A one-dimensional mixture of four Bose gases with contact repulsion

Spinless particles fill an infinite line, with ħ = 1, total density 1 and pair potentials λc δ(x − x′). We bound the ground-state energy per particle, E, at λ = 0.05, 0.2, 0.5 and 5.

Species | Density | Mass | c with A | c with B | c with C | c with D
A (boson) | 0.6 | 1 | 4 | 2 | 1 | 1
B (boson) | 0.1 | 1.25 | 2 | 4 | 1 | 2
C (boson) | 0.1 | 1 | 1 | 1 | 4 | 2
D (boson) | 0.2 | 4 | 1 | 2 | 2 | 3

Bounds on E and e(γ) are rounded outwards (lower ones down, upper ones up). Gaps come from the printed numbers.

A Lieb–Liniger gas of density n, inverse mass μ and coupling g has the energy density μn³e(γ)/2, with γ = g/(μn). Here e rises from γ at weak coupling to π²/3, and is enclosed from its integral equation, at the unrounded γ. The lowest state of any symmetry is bosonic, so this is a lower bound for any set of species that share μ and g. Split H into such pieces, where the μ's of those that hold a species add to at most its 1/mass, and the g's of those that hold a pair to at most its λc. The pieces' energies add to a lower bound.

λ | Piece | n | μ | g | γ | e(γ) ≥ | Energy
0.05 | ABCD | 1 | 0.17 | 0.05 | 0.294 | 0.23199 | 0.019719
0.05 | AB | 0.7 | 0.31 | 0.05 | 0.230 | 0.18689 | 0.009936
0.05 | BD | 0.3 | 0.04 | 0.05 | 4.17 | 1.6180 | 0.000874
0.05 | CD | 0.3 | 0.04 | 0.05 | 4.17 | 1.6180 | 0.000874
0.05 | A | 0.6 | 0.52 | 0.1 | 0.321 | 0.25011 | 0.014046
0.05 | B | 0.1 | 0.28 | 0.05 | 1.79 | 0.97338 | 0.000136
0.05 | C | 0.1 | 0.79 | 0.1 | 1.27 | 0.76282 | 0.000301
So E ≥ 0.04588.
0.2 | ABCD | 1 | 0.238 | 0.2 | 0.840 | 0.5583 | 0.06644
0.2 | AB | 0.7 | 0.28 | 0.2 | 1.02 | 0.6490 | 0.03116
0.2 | BD | 0.3 | 0.0116 | 0.14 | 40.2 | 2.986 | 0.00047
0.2 | A | 0.6 | 0.482 | 0.4 | 1.38 | 0.8136 | 0.04235
0.2 | B | 0.1 | 0.2704 | 0.26 | 9.62 | 2.282 | 0.00031
0.2 | C | 0.1 | 0.762 | 0.6 | 7.87 | 2.134 | 0.00081
0.2 | D | 0.2 | 0.0004 | 0.26 | 3250 | 3.285 | 0.00001
So E ≥ 0.1415. Unused coupling: BD 0.06, CD 0.2.
0.5 | ABCD | 1 | 0.25 | 0.5 | 2.00 | 1.050 | 0.1313
0.5 | AB | 0.7 | 0.29 | 0.5 | 2.46 | 1.200 | 0.0597
0.5 | A | 0.6 | 0.46 | 1 | 3.62 | 1.503 | 0.0747
0.5 | B | 0.1 | 0.26 | 1 | 38.5 | 2.973 | 0.0004
0.5 | C | 0.1 | 0.75 | 1.5 | 20.0 | 2.724 | 0.0010
So E ≥ 0.267. Unused coupling: BD 0.5, CD 0.5, DD 1.
5 | ABCD | 1 | 0.25 | 3.2 | 12.8 | 2.476 | 0.3095
5 | ABC | 0.8 | 0.23 | 1.77 | 9.62 | 2.283 | 0.1344
5 | AB | 0.7 | 0.32 | 5 | 22.3 | 2.775 | 0.1523
5 | A | 0.6 | 0.2 | 10.03 | 83.6 | 3.138 | 0.0678
5 | C | 0.1 | 0.52 | 15.03 | 289 | 3.244 | 0.0008
So E ≥ 0.664. Unused coupling: AB 0.03, AC 0.03, AD 1.8, BB 10.03, BC 0.03, BD 6.8, CD 6.8, DD 11.8.

From above, a group of species shares one Lieb–Liniger wavefunction, with μ averaged over its particles and g over its pairs. Groups that overlap are independent, and add the mean field λc n n′ for each two of their species. Separate domains divide the line; n is then the density inside one, and its energy is weighted by its share.

λ | Group | Domain (share) | n | μ | g | γ | e(γ) ≤ | Energy
0.05 | A | 1 (1) | 0.6 | 1 | 0.2 | 0.333 | 0.2589 | 0.027961
0.05 | BD | 1 (1) | 0.3 | 13/30 | 2/15 | 1.03 | 0.6517 | 0.003812
0.05 | C | 1 (1) | 0.1 | 1 | 0.2 | 2.00 | 1.051 | 0.000526
Mean field adds 0.017500, so E ≤ 0.04980.
0.2 | AB | 1 (1) | 0.7 | 34/35 | 172/245 | 1.03 | 0.6550 | 0.10912
0.2 | CD | 1 (1) | 0.3 | 0.5 | 8/15 | 3.56 | 1.489 | 0.01005
Mean field adds 0.04600, so E ≤ 0.1652.
0.5 | AB | 1 (1) | 0.7 | 34/35 | 86/49 | 2.58 | 1.236 | 0.2059
0.5 | CD | 1 (1) | 0.3 | 0.5 | 4/3 | 8.89 | 2.226 | 0.0150
Mean field adds 0.1150, so E ≤ 0.336.
5 | ABC | 1 (0.85) | 16/17 | 0.975 | 475/32 | 16.2 | 2.615 | 0.9034
5 | D | 2 (0.15) | 4/3 | 0.25 | 15 | 45.0 | 3.017 | 0.1341
So E ≤ 1.038.

Method | λ = 0.05 | λ = 0.2 | λ = 0.5 | λ = 5
E ≥, pieces of one species (0.03 s per λ) | 0.03031 | 0.0900 | 0.160 | 0.322
E ≥, pieces of up to two species (0.09 s) | 0.04424 | 0.1349 | 0.249 | 0.555
E ≥, pieces of up to three species (0.2 s) | 0.04552 | 0.1384 | 0.260 | 0.658
E ≥, pieces of up to four species (0.2 s) | 0.04588 | 0.1415 | 0.267 | 0.664
E ≤, all independent | 0.04982 | 0.1681 | 0.356 | 2.273
E ≤, one group | 0.05127 | 0.1727 | 0.351 | 1.061
E ≤, all apart | 0.07596 | 0.2412 | 0.458 | 1.087
E ≤, best grouping | 0.04980 | 0.1652 | 0.336 | 1.038
best gap/upper bound | 7.9% | 14% | 21% | 36%